Density-matrix bounds for singlet BeB⁺ as its bond stretches, (4e, 8o)

The bond length is set to r = 1.9, 2.21, 2.7, 3.2, 3.8, 4.4 and 5.5 Å. At each point H is the Coulomb Hamiltonian of 4 electrons in the 8 natural orbitals of a ¹A₁ CASSCF/6-31G solution, with 2 inner orbitals (2 a₁) kept full. This finite model is defined by its integrals in double precision, and its lower bounds say nothing about the continuum.

Orbitals at 2.21 Å (C2v labels; main atomic weights):
1 (a₁): σ; B 2s 60%, Be 2s 26%
2 (a₁): σ*; Be 2s 38%, B 2s 37%
3 (a₁): σ*; B 2p 52%, Be 2s 31%
4 (b₁), 5 (b₂): B 2pπ
6 (b₁), 7 (b₂): Be 2pπ
8 (a₁): σ*; Be 2p 76%, B 2p 12%

E(r) is H's lowest singlet eigenvalue, in millihartree (mEh) from −38.840 hartree. The correlation energy will mean its depth below the restricted Hartree–Fock solution of H that is reached from Φ, the closed-shell determinant of these orbitals with most weight in that state. How do the lower bounds hold up along this path, and do MP2 or coupled cluster fall below them?

Energy bounds are rounded outwards (lower ones down, upper ones up), and MP2, CCSD and CCSD(T) energies towards E. The bounds' gaps, and the percentages that follow, come from the printed numbers.

⟨H⟩ is linear in the one- and two-electron density matrices (the moments), so its minimum under conditions that every state obeys is a lower bound, here certified in interval arithmetic. The minimizing moments are called the optimum. With annihilators a, occupations n = a†a and their total N, ⟨B†B⟩ ≥ 0 for any linear combination B of monomials aa (D), a†a† (Q) or a†a (G). For aaa (T1) or a†aa (T2), the three-electron terms cancel in ⟨B†B + BB†⟩ ≥ 0. The moments are spin-invariant, and obey the sum rules ⟨X(N − 4)⟩ = ⟨XS_z⟩ = 0 for X = 1 or a†a.

Full CI gives the trial state Ψ (¹A₁), which is numerically exact, so the gaps below are the lower bounds' own slack.
r | natural occupations | weight of Φ | correlation energy | E ≤
1.9 Å | 1.92 1.68 0.21 0.07 0.07 0.02 0.02 0.01 | 0.81 | 97.7 | −84.155
2.21 Å | 1.91 1.73 0.18 0.06 0.06 0.02 0.02 0.01 | 0.82 | 94.9 | −98.377
2.7 Å | 1.89 1.77 0.14 0.06 0.06 0.03 0.03 0.02 | 0.83 | 92.2 | −93.056
3.2 Å | 1.86 1.80 0.11 0.06 0.06 0.04 0.04 0.03 | 0.84 | 92.3 | −81.902
3.8 Å | 1.84 1.81 0.08 0.06 0.06 0.05 0.05 0.04 | 0.83 | 95.9 | −72.324
4.4 Å | 1.83 1.81 0.07 0.06 0.06 0.06 0.06 0.05 | 0.83 | 99.8 | −67.483
5.5 Å | 1.83 1.80 0.07 0.07 0.07 0.06 0.06 0.06 | 0.82 | 103 | −64.541

Lower bounds, with each gap as a share of the correlation energy:
r | DQ | DQG | DQG+T1 | DQG+T1+T2
1.9 Å | −223.3 (142%) | −94.03 (10%) | −92.74 (8.8%) | −84.539 (0.39%)
2.21 Å | −234.9 (144%) | −108.93 (11%) | −107.12 (9.2%) | −98.692 (0.33%)
2.7 Å | −226.8 (145%) | −104.42 (12%) | −101.66 (9.3%) | −93.327 (0.29%)
3.2 Å | −222.3 (152%) | −93.43 (12%) | −90.29 (9.1%) | −82.351 (0.49%)
3.8 Å | −234.4 (169%) | −82.90 (11%) | −80.07 (8.1%) | −72.826 (0.52%)
4.4 Å | −255.6 (188%) | −78.49 (11%) | −75.79 (8.3%) | −67.851 (0.37%)
5.5 Å | −291 (220%) | −79.01 (14%) | −75.64 (11%) | −64.963 (0.41%)
mean seconds | 0.1 | 0.2 | 0.4 | 2.4

Next is the DQG optimum, uncertified. An eigenvalue is the least value of a condition's mean square over B with coefficients of norm 1 (– if above −10⁻⁵).
r | DQG gap | largest difference from Ψ's occupations | T1 eigenvalue | T2 eigenvalue | gap closed by T1
1.9 Å | 9.875 | 0.029 | −0.012 | −0.026 | 13%
2.21 Å | 10.553 | 0.035 | −0.013 | −0.025 | 17%
2.7 Å | 11.364 | 0.051 | −0.018 | −0.026 | 24%
3.2 Å | 11.528 | 0.070 | −0.018 | −0.027 | 27%
3.8 Å | 10.576 | 0.10 | −0.017 | −0.027 | 27%
4.4 Å | 11.007 | 0.16 | −0.019 | −0.025 | 25%
5.5 Å | 14.469 | 0.24 | −0.021 | −0.028 | 23%

At 2.21 Å, Ψ has the leading weights |22000000⟩ 0.824, |20200000⟩ 0.078, |20020000⟩ 0.011 (digits are occupations of that point's natural orbitals, in order). The DQG optimum violates T2, for example on orbitals 1 [σ] and 2, 3 [σ*]. Take B₁ = a†₂↓a₃↑a₂↑ and B₂ = a†₃↓a₃↑a₁↑ (braces are anticommutators).
rounded mean of | Ψ | DQG
{B₁†, B₁} = n₂↑(1−n₂↓)n₃↑ + (1−n₂↑)n₂↓(1−n₃↑) = n₂↓ − n₂↑n₂↓ + n₂↑n₃↑ − n₂↓n₃↑ | 0.0224 | 0.0236
{B₂†, B₂} = n₁↑n₃↑(1−n₃↓) + (1−n₁↑)(1−n₃↑)n₃↓ | 0.0003 | −0.0009
{B₁†, B₂} = −[n₃↑ + (1−n₃↑)]a†₂↑a†₃↓a₂↓a₁↑ = −a†₂↑a†₃↓a₂↓a₁↑ | −0.0002 | −0.0094
The last column's −0.0009 for B₂ is already impossible, and the cross term makes it worse. For B = B₁ + 2B₂, ⟨B†B + BB†⟩ = 0.0236 − 4×0.0009 − 4×0.0094 = −0.0176, against 0.0228 in Ψ. Alone, this 2×2 block gives E ≥ −108.73, closing 1.9% of the gap.

At 5.5 Å, where the DQG gap is largest in mEh, Ψ has the leading weights |22000000⟩ 0.825, |20200000⟩ 0.031, |20020000⟩ 0.030. The DQG optimum violates T1, for example on orbitals 2 [Be 2sσ], 3 [Be 2pσ] and 4, 5 [Be 2pπ]. Take B₁ = a₄↓a₄↑a₃↑, B₂ = a₅↓a₅↑a₃↑ and B₃ = a₃↑a₂↓a₂↑.
rounded mean of | Ψ | DQG
{B₁†, B₁} = n₃↑n₄↑n₄↓ + (1−n₃↑)(1−n₄↑)(1−n₄↓) = 1 − n₃↑ − n₄↑ − n₄↓ + n₃↑n₄↑ + n₃↑n₄↓ + n₄↑n₄↓ | 0.933 | 0.919
{B₂†, B₂} = n₃↑n₅↑n₅↓ + (1−n₃↑)(1−n₅↑)(1−n₅↓) | 0.933 | 0.919
{B₃†, B₃} = n₂↑n₂↓n₃↑ + (1−n₂↑)(1−n₂↓)(1−n₃↑) | 0.066 | 0.019
{B₁†, B₂} = [n₃↑ + (1−n₃↑)]a†₄↑a†₄↓a₅↓a₅↑ = a†₄↑a†₄↓a₅↓a₅↑ | 0.033 | 0.030
{B₁†, B₃} = [n₃↑ + (1−n₃↑)]a†₄↑a†₄↓a₂↓a₂↑ = a†₄↑a†₄↓a₂↓a₂↑ | −0.172 | −0.137
{B₂†, B₃} = [n₃↑ + (1−n₃↑)]a†₅↑a†₅↓a₂↓a₂↑ = a†₅↑a†₅↓a₂↓a₂↑ | −0.172 | −0.137
For B = B₁ + B₂ + 5B₃, the last column gives ⟨B†B + BB†⟩ = 0.919 + 0.919 + 25×0.019 + 2×0.030 − 10×0.137 − 10×0.137 = −0.367, against 0.142 in Ψ. Alone, this 3×3 block gives E ≥ −77.24, closing 12% of the gap.

That optimum also violates T2, for example on orbitals 1 [B 2sσ] and 2 [Be 2sσ]. For B = a†₁↓a₂↑a₁↑, {B†, B} = n₁↑(1−n₁↓)n₂↑ + (1−n₁↑)n₁↓(1−n₂↑) = n₁↓ − n₁↑n₁↓ + n₁↑n₂↑ − n₁↓n₂↑ has the rounded mean 0.000 in Ψ, but −0.019 in that optimum. Alone, this inequality gives E ≥ −77.58, closing 9.9% of the gap.

MP2, CCSD (iterated from the CISD amplitudes) and CCSD(T) are floating-point values for the same H, on the restricted Hartree–Fock solution that Φ relaxes to.
r | HOMO–LUMO gap (hartree) | MP2 | CCSD | CCSD(T)
1.9 Å | 0.32 | −39.2 | −81.7 | −83.16
2.21 Å | 0.33 | −54.8 | −96.82 | −97.66
2.7 Å | 0.32 | −50.0 | −92.17 | −92.63
3.2 Å | 0.30 | −37.7 | −81.31 | −81.65
3.8 Å | 0.26 | −24.4 | −72.01 | −72.224
4.4 Å | 0.22 | −16.3 | −67.367 | −67.466
5.5 Å | 0.18 | −11.5 | −64.533 | −64.540
All the values shown lie above the upper bounds, and so above E.

One point's lower bound and another's upper bound enclose E(5.5 Å) − E(2.21 Å), which the trial energies put at 33.836.
conditions | at least | at most | width over that
DQG | −79.01 − (−98.377) = 19.367 | −64.541 − (−108.93) = 44.389 | 74%
DQG+T1 | −75.64 − (−98.377) = 22.737 | −64.541 − (−107.12) = 42.579 | 59%
DQG+T1+T2 | −64.963 − (−98.377) = 33.414 | −64.541 − (−98.692) = 34.151 | 2.2%
DQG+T1+T2 proves that 2.21 Å is the lowest of these points in this orbital space, whereas DQG+T1 cannot rule out 2.7 Å.